Young-diagram inequalities for an SU(4) strip with three sites, one triangle and one pentagon per cell

For each n ∈ ℤ, the sites aₙ, bₙ and cₙ have four states (colours), P swaps two sites, and

H = Σₙ [4 [P(aₙ, bₙ) + P(bₙ, cₙ) + P(bₙ, bₙ₊₁) + P(cₙ, aₙ₊₂)] + P(aₙ, cₙ)].

Bound the ground-state energy per cell, e, in exact rationals.

Bounds are rounded outwards (lower ones down, upper ones up). The gap and percentages come from the printed bounds.

Averaged over n, let x = ⟨P(aₙ, bₙ) + P(bₙ, cₙ)⟩/2, y = ⟨P(aₙ, cₙ)⟩, z = ⟨P(bₙ, bₙ₊₁)⟩ and u = ⟨P(cₙ, aₙ₊₂)⟩, so that e = 8x + y + 4z + 4u. A block here is two groups of sites, with one coupling inside each and one between them. The sum P(A) of all swaps in a group equals Σ(column − row) over the boxes of its Young diagram, which has at most four rows and is written by row lengths. The swaps across are P(A; B) = P(A ∪ B) − P(A) − P(B), and α⊗β → γ gives the diagrams of A, B and A ∪ B. A block's lowest level, averaged over its images under the lattice's symmetries, is a linear inequality on the means, and a linear program combines these.

Single bonds give x ≥ −1, y ≥ −1, z ≥ −1 and u ≥ −1, so e ≥ −8 − 1 − 4 − 4 = −17. Such blocks of three or four gain nothing in x, y, z and u alone.

Blocks of five sites:
- P(b₁, a₂, c₂, b₃; b₂) is least for [211]⊗[1] → [2111], at −5 + 2 = −3, so x + z ≥ −3/2 (the last optimum had −2).
Then e = 4x + 4(x + z) + y + 4u ≥ −4 − 6 − 1 − 4 = −15. An optimal point is x = −1, y = −1, z = −1/2, u = −1. Such blocks of six gain nothing in x, y, z and u alone.

Bring in the uncoupled p = ⟨P(bₙ, aₙ₊₂) + P(cₙ, bₙ₊₂)⟩/2, which must cancel in the end:
- P(b₁, a₂, c₂, b₃, a₄; b₂) is least for [221]⊗[1] → [2211], at −5 + 2 = −3, tied with [311]⊗[1] → [3111], so 2x + 2z + p ≥ −3.
- 2P(b₁, a₃; c₁) − P(b₁, a₃) is least for [11]⊗[1] → [111], at 2(−3 + 1) − (−1) = −3, tied with [2]⊗[1] → [21], so 2x + 2u − p ≥ −3.
Then e = 2(2x + 2z + p) + 2(2x + 2u − p) + y ≥ −6 − 6 − 1 = −13. An optimal point is x = −2/3, y = −1, z = −2/3, u = −1, p = −1/3.

All two-group blocks of up to six among nine consecutive sites (ordered a₁, b₁, c₁, a₂, …), with 16 unknowns, give e ≥ −12.7901 from 12 inequalities, a separate certificate that is not printed. The uncoupled p was picked with hindsight, by trying subsets of the means in this program's certificate.

From above, take products of antisymmetrized blocks. A swap is −1 inside one, and between blocks its mean is the chance of equal colours. Periods of 1, 2, 3 and 4 cells were searched.
- Single sites, repeated every two cells: give colour 1 to a₁, a₂, colour 2 to b₁, c₂ and colour 3 to c₁, b₂. Then x = 0, y = 0, z = 0 and u = 0, so e ≤ 0.
- Pairs, repeated every four cells: antisymmetrize a₁b₁ in colours {1, 2}, c₁a₃ in colours {3, 4}, a₂b₂ in colours {3, 4}, c₂a₄ in colours {1, 2}, b₃c₃ in colours {1, 2} and b₄c₄ in colours {3, 4}. Then x = (−4×1 + 4×0)/8 = −1/2, y = 0, z = 0 and u = (−2×1 + 2×1/2)/4 = −1/4, so e ≤ −5.
- Up to four sites, repeated every four cells: antisymmetrize b₁c₁a₂b₂ in a singlet, c₂a₄b₄c₄ in a singlet and a₃b₃c₃a₅ in a singlet. Then x = (2×1/4 − 6×1)/8 = −11/16, y = (2×1/4 − 2×1)/4 = −3/8, z = (−1 + 3×1/4)/4 = −1/16 and u = (2×1/4 − 2×1)/4 = −3/8, so e ≤ −61/8 = −7.625.

Numerically, weighted clusters of 8 sites certify e ≥ −12.358 (1 s for the best cluster tried), and a matrix-product state of bond dimension 32 certifies e ≤ −9.358 (34 s). The gap between the rational bounds −12.7901 (from all two-group blocks) and −61/8 is 5.17, about 38% of the best upper bound's depth below the infinite-temperature energy of 4.25.

The matrix-product state has x = −0.784, y = −0.677, z = −0.247, u = −0.355 and p = 0.174 (uncertified).